A characteristic polynomial for the Ising model in a tilted field on a triangle

The bonds ⟨ij⟩ are 1–2, 1–3, 2–3. With Pauli matrices, H = Σ J ZᵢZⱼ − Σ h Xᵢ − Σ b Zᵢ. Enclose the lowest eigenvalue E₀ for
  (a) J = 2; h = 1; b = 2
  (b) J = 1; h = 1; b = 3
  (c) J = 2; h = 2; b = 1
  (d) J = 1; h = 2; b = 3

Bounds are rounded outwards (lower ones down, upper ones up). Percentages come from the rounded numbers as printed.

(a) No off-diagonal element is positive, so by Perron–Frobenius some ground state is nonnegative and has every symmetry. Up to the site permutations (1 2 3) and (1 2), the amplitudes (with their weights) are ψ₁ on ↑↑↑ (1), ψ₂ on ↓↑↑ (3), ψ₃ on ↓↓↑ (3), ψ₄ on ↓↓↓ (1). The weight w counts the configurations that share an amplitude. H is symmetric for the squared norm Σ wψ², and ⟨H⟩ = Σ wψ(Hψ)/Σ wψ². On the amplitudes, H acts as
  (Hψ)₁ = −3ψ₂
  (Hψ)₂ = −ψ₁ − 4ψ₂ − 2ψ₃
  (Hψ)₃ = −2ψ₂ − ψ₄
  (Hψ)₄ = −3ψ₃ + 12ψ₄
The sums of the principal minors, size by size, are −4 + 12 = 8; −3 − 4 − 48 − 3 = −58; −36 − 36 = −72; 9. So q(x) = det(x − H) = x⁴ − 8x³ − 58x² + 72x + 9.

Expand about a whole number just below the spectrum: q(−6 + u) = u⁴ − 32u³ + 302u² − 960u + 513. The roots u are real because H is Hermitian, and positive because the signs alternate. With cₖ the coefficient of uᵏ, Σ 1/u = −c₁/c₀ and Σ 1/u² = (c₁² − 2c₀c₂)/c₀², and each sum exceeds the term of the lowest root. Σ 1/u = 320/171 gives E₀ ≥ −5.4657 (Newton's step), and Σ 1/u² = (960² − 2·513·302)/513² gives E₀ ≥ −6 + 513/√611748 ≥ −5.3442. The quotient of the sums is a weighted mean of the roots, so E₀ ≤ −6 + 960·513/611748 ≤ −5.1949. The trial state ψ = (7, 12, 5, 1) has Hψ = (−36, −65, −25, −3) and ⟨H⟩ = (−252 − 2340 − 375 − 3)/(49 + 432 + 75 + 1) = −2970/557 ≤ −5.3321.

Hence −5.3442 ≤ E₀ ≤ −5.3321, a gap of 0.91% of the trial energy's depth below the best unsymmetrized configuration (at −4). Numerically (uncertified) E₀ ≈ −5.3368, so the lower bound has 61% of the slack.

(b) Now
  (Hψ)₁ = −6ψ₁ − 3ψ₂
  (Hψ)₂ = −ψ₁ − 4ψ₂ − 2ψ₃
  (Hψ)₃ = −2ψ₂ + 2ψ₃ − ψ₄
  (Hψ)₄ = −3ψ₃ + 12ψ₄
The minors add to −6 − 4 + 2 + 12 = 4; 21 − 12 − 72 − 12 − 48 + 21 = −102; 66 + 252 − 126 − 132 = 60; 729. So q(x) = x⁴ − 4x³ − 102x² − 60x + 729.

Now q(−8 + u) = u⁴ − 36u³ + 378u² − 1244u + 825. Σ 1/u = 1244/825 gives E₀ ≥ −7.3369, and Σ 1/u² = (1244² − 2·825·378)/825² gives E₀ ≥ −8 + 825/√923836 ≥ −7.1417. Their quotient gives E₀ ≤ −8 + 1244·825/923836 ≤ −6.8890. The trial state ψ = (11, 4, 1, 0) has Hψ = (−78, −29, −6, −3) and ⟨H⟩ = (−858 − 348 − 18)/(121 + 48 + 3) = −306/43 ≤ −7.1162.

Hence −7.1417 ≤ E₀ ≤ −7.1162, a gap of 2.3% of the trial energy's depth below the best unsymmetrized configuration (at −6). Numerically E₀ ≈ −7.1214, so the lower bound has 80% of the slack.

(c) Now
  (Hψ)₁ = 3ψ₁ − 6ψ₂
  (Hψ)₂ = −2ψ₁ − 3ψ₂ − 4ψ₃
  (Hψ)₃ = −4ψ₂ − ψ₃ − 2ψ₄
  (Hψ)₄ = −6ψ₃ + 9ψ₄
The minors add to 3 − 3 − 1 + 9 = 8; −21 − 3 + 27 − 13 − 27 − 21 = −58; −27 − 189 − 63 − 81 = −360; 9. So q(x) = x⁴ − 8x³ − 58x² + 360x + 9.

Now q(−8 + u) = u⁴ − 40u³ + 518u² − 2296u + 1609. Σ 1/u = 2296/1609 gives E₀ ≥ −7.2993, and Σ 1/u² = (2296² − 2·1609·518)/1609² gives E₀ ≥ −8 + 1609/√3604692 ≥ −7.1526. Their quotient gives E₀ ≤ −8 + 2296·1609/3604692 ≤ −6.9751. The trial state ψ = (4, 7, 5, 2) has Hψ = (−30, −49, −37, −12) and ⟨H⟩ = (−120 − 1029 − 555 − 24)/(16 + 147 + 75 + 4) = −864/121 ≤ −7.1404.

Hence −7.1526 ≤ E₀ ≤ −7.1404, a gap of 0.29% of the trial energy's depth below the best unsymmetrized configuration (at −3). Numerically E₀ ≈ −7.1449, so the lower bound has 63% of the slack.

(d) Now
  (Hψ)₁ = −6ψ₁ − 6ψ₂
  (Hψ)₂ = −2ψ₁ − 4ψ₂ − 4ψ₃
  (Hψ)₃ = −4ψ₂ + 2ψ₃ − 2ψ₄
  (Hψ)₄ = −6ψ₃ + 12ψ₄
The minors add to −6 − 4 + 2 + 12 = 4; 12 − 12 − 72 − 24 − 48 + 12 = −132; 120 + 144 − 72 − 240 = −48; 1296. So q(x) = x⁴ − 4x³ − 132x² + 48x + 1296.

Now q(−10 + u) = u⁴ − 44u³ + 588u² − 2512u + 1616. Σ 1/u = 157/101 gives E₀ ≥ −9.3567, and Σ 1/u² = (2512² − 2·1616·588)/1616² gives E₀ ≥ −10 + 1616/√4409728 ≥ −9.2305. Their quotient gives E₀ ≤ −10 + 2512·1616/4409728 ≤ −9.0794. The trial state ψ = (9, 5, 2, 1) has Hψ = (−84, −46, −18, 0) and ⟨H⟩ = (−756 − 690 − 108)/(81 + 75 + 12 + 1) = −1554/169 ≤ −9.1952.

Hence −9.2305 ≤ E₀ ≤ −9.1952, a gap of 1.1% of the trial energy's depth below the best unsymmetrized configuration (at −6). Numerically E₀ ≈ −9.2237, so the upper bound has 81% of the slack.